Ground-state conditions on ⟨X⟩ for the transverse-field Ising antiferromagnet on the bilayer triangular lattice, J = (1, 1), h = 2

Spins 1/2 with Pauli matrices X, Y, Z sit on the infinite bilayer triangular lattice. Its 2D cell has two sites (A1, A2), and A1(1,0) is A1 shifted by (1,0) cells. Each cell's seven bonds form two symmetry classes:
class 1, J₁ = 1: A1–A1(1,0), A1–A1(0,1), A1–A1(1,−1), A2–A2(1,0), A2–A2(0,1), A2–A2(1,−1) (in a layer, making separate nets)
class 2, J₂ = 1: A1–A2 (rungs, making dimers)
H = Σ J ZᵢZⱼ − h Σ Xᵢ counts each bond once, with h = 2. Bound x, the mean of ⟨X⟩ over the sites, from both sides, for every periodic state that has the least energy per site, e.

Bounds and ranges are rounded outwards (lower ends down, upper ends up). Widths and percentages come from the printed numbers.

Let z₁, z₂ be the means of ⟨ZZ⟩ over each class and x that of ⟨X⟩ over the sites. Then e = 3z₁ + 0.5 z₂ − 2x. A ground state is stationary, ⟨[H, O]⟩ = 0 for any local O. It is also stable, ⟨P†[H, P]⟩ ≥ 0, as no local operator P can lower its energy (Bratteli–Kishimoto–Robinson). Both conditions are linear in the state, so they survive averaging over symmetries.

Call A1 site 0 and its neighbours A1(1,0), A1(−1,0), A1(0,1), A1(0,−1), A1(1,−1), A1(−1,1), A2 sites 1 to 7. Then
  [H, Z₀]/2i = 2Y₀
  [H, Y₀]/2i = −2Z₀ − X₀Z₁ − X₀Z₂ − X₀Z₃ − X₀Z₄ − X₀Z₅ − X₀Z₆ − X₀Z₇
For P = aZ₀ + ibY₀, stability reads a²(2x) + 2ab(2) + b²(2x − 6z₁ − z₂) ≥ 0 for all real a and b. So x > 0 and, since |⟨ZZ⟩| ≤ 1, the determinant gives 2x² + 7x ≥ 2. That alone proves x ≥ 0.265.
Stationarity of Y₀Z₁, with equivalent strings merged, is
  −x + 2⟨Y₀Y₁⟩ − 2z₁ − ⟨X₀Z₁Z₂⟩ − 2⟨X₀Z₁Z₃⟩ − 2⟨X₀Z₁Z₄⟩ − ⟨X₀Z₁Z₇⟩ = 0.

Any state bounds e from above. These repeat a unit along the given cell vectors, perhaps with commuting or disjoint gates on top, so that interval arithmetic can evaluate them on the infinite lattice.
optimized unit | repeated by | e ≤
six unentangled spins | (1,1) (1,−2) | −2.3333
six spins with 21 commuting gates exp(−iθSᶻSᶻ), one a bond, in local axes | (1,1) (1,−2) | −2.4045
one 16-site and one 2-site cluster | (3,0) (0,3) | −2.3879
one 12-site cluster joined by three 4-site gates | (3,−3) (1,1) | −2.4087

The matrix ⟨P†Q⟩ over any list of operators is positive semidefinite in every state. A ground state averaged over symmetries keeps its energy, so entries can be equated under translations and 24 point operations, and many vanish or coincide by spin symmetries and time reversal. Optimizing over the remaining entries, or moments, is a semidefinite program, whose dual certificate is verified in interval arithmetic. The list is centred on A1, with 1 included, and reach is the sum of an operator's sites' distances from the centre, in bonds. This positivity uses X, Y, Z to reach 2 (78); H's own bond strings to reach 2 (13); other Pauli strings on bonds to reach 1 (56); products of spins two steps apart to reach 2 (297). Stability uses X, Y, Z to reach 2 (78); bond strings to reach 1 (63). The equations come from those short products O of two listed operators whose commutator needs no new moment. Each row minimizes and maximizes x, and also e where no trial energy is assumed.
row | constraints | moments | equations | x | width, of the possible 2 | e | seconds for x
1 | positivity, and e at most the unentangled state's | 839 | 0 | 0.493 to 0.932 | 22% | ≥ −2.4702 | 4
2 | positivity, and e at most the best trial state's | 839 | 0 | 0.571 to 0.870 | 15% | ≥ −2.4702 | 5
3 | positivity and stationarity, with no trial state | 839 | 18 | −0.849 to 0.901 | 88% | −2.4676 to 3.7875 | 4
4 | row 3, and stability for P on one site | 839 | 18 | 0.563 to 0.901 | 17% | −2.4676 to −2.0168 | 5
5 | row 3, and stability for sums of one-site operators | 881 | 27 | 0.574 to 0.881 | 15% | −2.4669 to −2.1714 | 5
6 | row 5, with bond strings in those sums | 1125 | 78 | 0.631 to 0.876 | 12% | −2.4667 to −2.2938 | 6
7 | row 6 without stationarity | 1125 | 0 | 0.624 to 0.888 | 13% | −2.4702 to −2.2723 | 7
8 | row 6, and e at most the best trial state's | 1125 | 78 | 0.635 to 0.814 | 9.0% | ≥ −2.4667 | 6
9 | row 8 with longer lists | 3367 | 238 | 0.650 to 0.798 | 7.4% | ≥ −2.4533 | 61

Row 9 takes X, Y, Z to reach 3 (168); H's own bond strings to reach 5 (121); other Pauli strings on bonds to reach 2 (104) for positivity and X, Y, Z to reach 3 (168); bond strings to reach 2 (117) for stability. The trial energy alone (row 2) leaves a window of 0.299, stability and stationarity alone (row 6) leave 0.245, and together (row 8) they leave 0.179. With no wavefunction at all, the conditions prove e ≤ −2.2938, which is weaker than even the unentangled state.

The rows' certificates aren't printed. Row 9 gives the best lower bound on e, and a trial state the best upper one. So −2.4533 ≤ e ≤ −2.4087, which is 0.0754 to 0.1200 below the unentangled state's −2.3333. Diagonalizing 16 sites with periods (3,−2) (1,2) gives an uncertified −2.3160, which the upper bound rules out for the infinite lattice.
The result is 0.650 ≤ x ≤ 0.798, from row 9. The unentangled state has 0.667, and the best trial state has 0.706. Row 8 also bounds other symmetry-averaged means:
mean | proved range
z₁ | −0.281 to −0.194
z₂ | −0.611 to −0.349
ZZ on A1–A2(1,0) (2 steps apart) | 0.124 to 0.263
ZZ on A1–A1(1,1) (2 steps apart) | 0.112 to 0.515
ZZ on A1–A2(1,1) (3 steps apart) | −0.526 to −0.083
ZZ on A1–A2(2,0) (3 steps apart) | −0.145 to 0.301

At other fields, row 6 needs no trial state to give:
h | x | e | width of e's range, relative to its lower end
0.5 | 0.168 to 0.710 | −1.6108 to −0.8493 | 47%
1 | 0.339 to 0.773 | −1.8398 to −1.3548 | 26%
1.5 | 0.498 to 0.831 | −2.1287 to −1.8302 | 14%
2.5 | 0.740 to 0.909 | −2.8496 to −2.7598 | 3.2%
3 | 0.838 to 0.932 | −3.2728 to −3.2304 | 1.3%
4 | 0.944 to 0.958 | −4.1966 to −4.1865 | 0.24%